A particle in a floor plan of 15 rectangles

· A B · ·
C D E F G
H I J K L
M N · · ·
O · · · ·

The columns are 2, 1, 2, 1 and 2 wide, and the rows, from the top, 2, 2, 2, 4 and 2 high. Bound the lowest eigenvalue λ of the continuum −∇² in the lettered region, with ψ = 0 on its walls. Where is the coarse lower bound's slack?

Bounds are rounded outwards (lower ones down, upper ones up). Gaps come from the printed bounds.

Enlarging the region lowers λ, so the enclosing 8×12 box gives λ ≥ π²(1/64 + 1/144) ≥ 0.2227. Rounding it into a disc of the same area 54 also lowers it (Faber–Krahn), so λ ≥ 2.4048²π/54 ≥ 0.3364. Along a wall-to-wall chord of length ℓ, the kinetic energy is at least π²/ℓ² per unit probability. Summed over the axis-parallel chords through a point, 1/ℓ² is 1/100 + 1/64 = 41/1600 in C, D, H and I; 1/64 + 1/36 = 25/576 in E and J; 1/64 + 1/16 = 5/64 in F, G, K and L; 1/100 + 1/9 = 109/900 in A, M and N; 1/36 + 1/9 = 5/36 in B; 1/100 + 1/4 = 13/50 in O. So λ ≥ 41π²/1600 ≥ 0.2529.

The inscribed 8×4 rectangle CDEFGHIJKL gives λ ≤ 5π²/64 ≤ 0.7711. A better trial state mixes the normalized ground states of three rectangles, each extended by zero: u₁ on CDEFGHIJKL (8×4, level 0.7711), u₂ on CDHIMN (3×8, level 1.251) and u₃ on ABDEIJ (3×6, level 1.371). Where they overlap, (∫uᵢuⱼ, ∫∇uᵢ·∇uⱼ) is (0.251, 0.0776) for u₁u₂; (0.599, 0.257) for u₁u₃; (0.0481, −0.217) for u₂u₃. These are rounded to the safe side, and ψ = 5u₁ + 2u₂ + 2u₃ has ∫ψ² ≥ 50.3848 and ∫|∇ψ|² ≤ 34.7215, so λ ≤ 0.6892.

Hersch's method gives each shared edge its own number p, and adds p∫ψ² over that edge to the energy on one side and −p∫ψ² on the other, which changes nothing in total. Each rectangle then separates into intervals with these Robin coefficients at their ends (∞ at walls), and λ is at least the lowest rectangle's level. The table gives each interval's two coefficients and its ground state, with rounded constants and coordinates measured within the rectangle, and adds up the exact levels, each rounded down.

rectangle | x ends: ground state | y ends: ground state | level ≥
A | (∞, −0.48): sin(1.19x) | (−0.96, ∞): sinh(0.911(2−y)) | 1.407 − 0.831 = 0.576
B | (0.48, ∞): sin(1.01(2−x)) | (−0.76, ∞): sinh(0.658(2−y)) | 1.015 − 0.433 = 0.582
C | (∞, −0.53): sinh(0.213x) | (0, ∞): cos(πy/4) | −0.046 + 0.616 = 0.570
D | (0.53, −0.16): cos(0.503x − 0.81) | (0.05, 0.96): sin(0.564(2−y) + 0.53) | 0.253 + 0.318 = 0.571
E | (0.16, 0.48): cos(0.521x − 0.30) | (0.09, 0.76): cos(0.552y − 0.16) | 0.271 + 0.304 = 0.575
F | (−0.48, 0.55): sinh(0.435(1−x) + 1.1) | (0.16, ∞): sin(0.876(2−y)) | −0.190 + 0.766 = 0.576
G | (−0.55, ∞): sinh(0.277(2−x)) | (0.04, ∞): sin(0.810(2−y)) | −0.077 + 0.656 = 0.579
H | (∞, −0.22): sin(0.613x) | (0.55, 0): cos(0.445(2−y)) | 0.375 + 0.198 = 0.573
I | (0.22, 0.09): cos(0.546x − 0.38) | (1.14, −0.05): sin(0.523y + 0.43) | 0.298 + 0.273 = 0.571
J | (−0.09, 0.24): cos(0.220x + 0.39) | (∞, −0.09): sin(0.724y) | 0.048 + 0.523 = 0.571
K | (−0.24, 0.5): cos(0.359x + 0.59) | (∞, −0.16): sin(0.668y) | 0.128 + 0.445 = 0.573
L | (−0.5, ∞): (2−x) | (∞, −0.04): sin(0.759y) | 0.576
M | (∞, 0.28): sin(0.931x) | (1.38, −0.55): sinh(0.544y + 0.42) | 0.867 − 0.296 = 0.571
N | (−0.28, ∞): sin(1.37(1−x)) | (∞, −1.14): sinh(1.14y) | 1.874 − 1.300 = 0.574
O | (∞, ∞): sin(πx/2) | (∞, −1.38): sinh(1.37y) | 2.467 − 1.873 = 0.594

Hence λ ≥ 0.570, set by C. Subdividing tightens this. Each row below uses the optimal p on its grid for the lower bound, and Rayleigh–Ritz with piecewise biquadratic functions for the upper one. Graded parts grow as 1:3:5:… from both ends.

parts per side | numbers p | functions | lower | upper | gap/upper | time
1 | 20 | 41 | 0.574 | 0.626 | 8.3% | 9 ms
2 equal | 100 | 201 | 0.592 | 0.619 | 4.4% | 30 ms
4 equal | 440 | 881 | 0.603 | 0.617 | 2.3% | 50 ms
8 equal | 1840 | 3681 | 0.6099 | 0.6155 | 0.91% | 0.2 s
8 graded | 1840 | 3681 | 0.6121 | 0.6150 | 0.47% | 0.2 s
16 graded | 7520 | 15041 | 0.61405 | 0.61485 | 0.13% | 1.0 s

The certificate's 0.570 closes 84% of the gap between Faber–Krahn's 0.3364 and the upper bound 0.61485.

With undivided rectangles, the best p makes all 15 levels equal, and their Lagrange multipliers act as probabilities. On the best trial state the 15 inequalities have a total slack of 0.61485 − 0.574 ≈ 0.041. The shares, uncertified, are:

rectangle | multiplier | trial probability | slack
E | 28.4% | 28.0% | 29.3%
J | 16.4% | 17.9% | 4.3%
D | 11.7% | 11.8% | 21.9%
I | 10.4% | 10.2% | 22.8%
H | 7.8% | 7.5% | 2.3%
F | 5.5% | 5.5% | 4.7%
C | 5.1% | 5.3% | 4.6%
K | 4.2% | 4.6% | 0.5%
B | 3.4% | 2.6% | 3.8%
G | 2.0% | 2.2% | 0.1%
L | 1.9% | 2.0% | <0.1%
M | 1.7% | 1.2% | 0.7%
A | 0.9% | 0.7% | 2.2%
N | 0.6% | 0.5% | 2.8%
O | <0.1% | <0.1% | <0.1%